Effective mass along ∇y from the ground state's density, in a rectangular lattice with plane group p2gg

In the infinite continuum, H = −∇² + (∇²√ρ)/√ρ has ground state √ρ, where

ρ = 1 − 0.5 C₁ + 0.1 C₂ − 0.5 C₃
C₁ = cos x cos y
C₂ = cos 2x
C₃ = sin 2x sin y

The coordinates are the phases of the reciprocal basis vectors, in which ∇² = ∂x² + 1.5∂y². For small k along ∇y the lowest band is φ|k|². Bound φ = m/m*, which is also a mean-field condensate's superfluid fraction at this density.

Bounds are rounded outwards (lower ones down, upper ones up). Percentages come from the printed numbers.

For periodic u, the state √ρ exp(iκ(y + u)) has energy κ²J, where J = ⟨ρ|∇(y + u)|²⟩ is a mean over the cell. The best u is exact to order κ², so φ = min J/1.5. Subdividing the cell proves 0.38 ≤ ρ ≤ 1.67, so φ ≥ 0.38. By Cauchy–Schwarz, any conserved current also gives a lower bound. A uniform one gives φ ≥ 1/⟨1/ρ⟩ ≥ 0.86, and straight streamlines (Leggett) the mean of each line's harmonic mean, φ ≥ 0.86. At fixed y, ρ averages to 1, so no u(y) improves on φ ≤ 1.

Any u has a residual r = ∇·ρ∇(y + u), and correcting it would lower J by exactly ⟨r (−∇·ρ∇)⁻¹ r⟩. Replacing ρ there by its extremes puts the minimum between J − R/0.38 and J − R/1.67, where R = ⟨r (−∇²)⁻¹ r⟩. These eleven waves are needed, with −∇²f = tf:

wave | t | mean square
f₁ = cos x sin y | 2.5 | 1/4
f₂ = sin 2x cos y | 5.5 | 1/4
f₃ = sin x | 1 | 1/2
f₄ = sin 2y | 6 | 1/2
f₅ = sin x cos 2y | 7 | 1/4
f₆ = sin 3x | 9 | 1/2
f₇ = cos 2x sin 2y | 10 | 1/4
f₈ = cos 3x sin y | 10.5 | 1/4
f₉ = sin 3x cos 2y | 15 | 1/4
f₁₀ = sin 4x cos y | 17.5 | 1/4
f₁₁ = cos 4x sin 2y | 22 | 1/4

∇y·∇C₁ = −1.5 f₁, ∇y·∇C₂ = 0 and ∇y·∇C₃ = 1.5 f₂. So u = 0 has r = 0.75 f₁ − 0.75 f₂ and R = 0.75²×(1/4)/2.5 + 0.75²×(1/4)/5.5 ≈ 0.08182, giving 0.856 ≤ φ ≤ 0.968, which gains nothing from below. Next vary u in f₁ and f₂.

−∇·(C₁∇f₁) = (3/4) f₄ + (5/4) f₇
−∇·(C₂∇f₁) = (1/4) f₁ + (9/4) f₈
−∇·(C₃∇f₁) = −(1/4) f₃ − (1/2) f₅ + (3/4) f₆ − (3/2) f₉
−∇·(C₁∇f₂) = (1/2) f₃ + (5/4) f₅ + (3/2) f₆ + (9/4) f₉
−∇·(C₂∇f₂) = (19/4) f₁₀
−∇·(C₃∇f₂) = (3/4) f₄ − (11/4) f₁₁

With coefficients c₁ and c₂, J = 1.5 − 0.375 c₁ + 0.375 c₂ + 0.63125 c₁² + 1.375 c₂². Near its minimum, u = 0.3 f₁ − 0.14 f₂ has J ≈ 1.4188 and
r = −0.0075 f₁ + 0.02 f₂ − 0.0725 f₃ + 0.06 f₄ − 0.1625 f₅ + 0.0075 f₆ + 0.1875 f₇ − 0.0675 f₈ − 0.3825 f₉ + 0.0665 f₁₀ + 0.1925 f₁₁.
Then R ≈ 0.00781 (its largest parts being 34% from f₃, 31% from f₉ and 12% from f₅), so 0.932 ≤ φ ≤ 0.943. The best u has the symmetry of ∇y·∇ρ, and all such waves up to a cutoff give:

symmetrized waves in u | J/1.5 ≤ | φ ≥ | φ ≤ | width/(1 − φ) | time
3 with t ≤ 5.5 | 0.9442 | 0.9349 | 0.9421 | 12% | 0.8 ms
7 with t ≤ 10 | 0.9427 | 0.9371 | 0.9414 | 7.2% | 0.5 ms
17 with t ≤ 25 | 0.94048 | 0.94004 | 0.94038 | 0.57% | 43 ms
38 with t ≤ 58 | 0.940295 | 0.940274 | 0.940290 | 0.027% | 79 ms
84 with t ≤ 130.5 | 0.94028545 | 0.94028531 | 0.94028542 | 0.00018% | 6 ms

So 1.06350686 ≤ m*/m ≤ 1.06350700. Second order in ρ − 1 gives 1 − 0.08182/1.5, which is provably too high, by about 8.7% of 1 − φ. Along ∇x, φ lies in [0.9210, 0.9211], so that direction is heavier.

Changing the modulation gives:

ρ | second order | certified φ
1 − 0.25 C₁ + 0.05 C₂ − 0.25 C₃ | 0.9864 | [0.9860, 0.9861]
1 + 0.25 C₁ − 0.05 C₂ + 0.25 C₃ | 0.9864 | [0.9859, 0.9860]
1 + 0.1 C₂ − 0.5 C₃ | 0.9830 | [0.9824, 0.9825]
1 − 0.5 C₁ − 0.5 C₃ | 0.9455 | [0.9394, 0.9395]
1 − 0.5 C₁ + 0.1 C₂ | 0.9625 | [0.9615, 0.9616]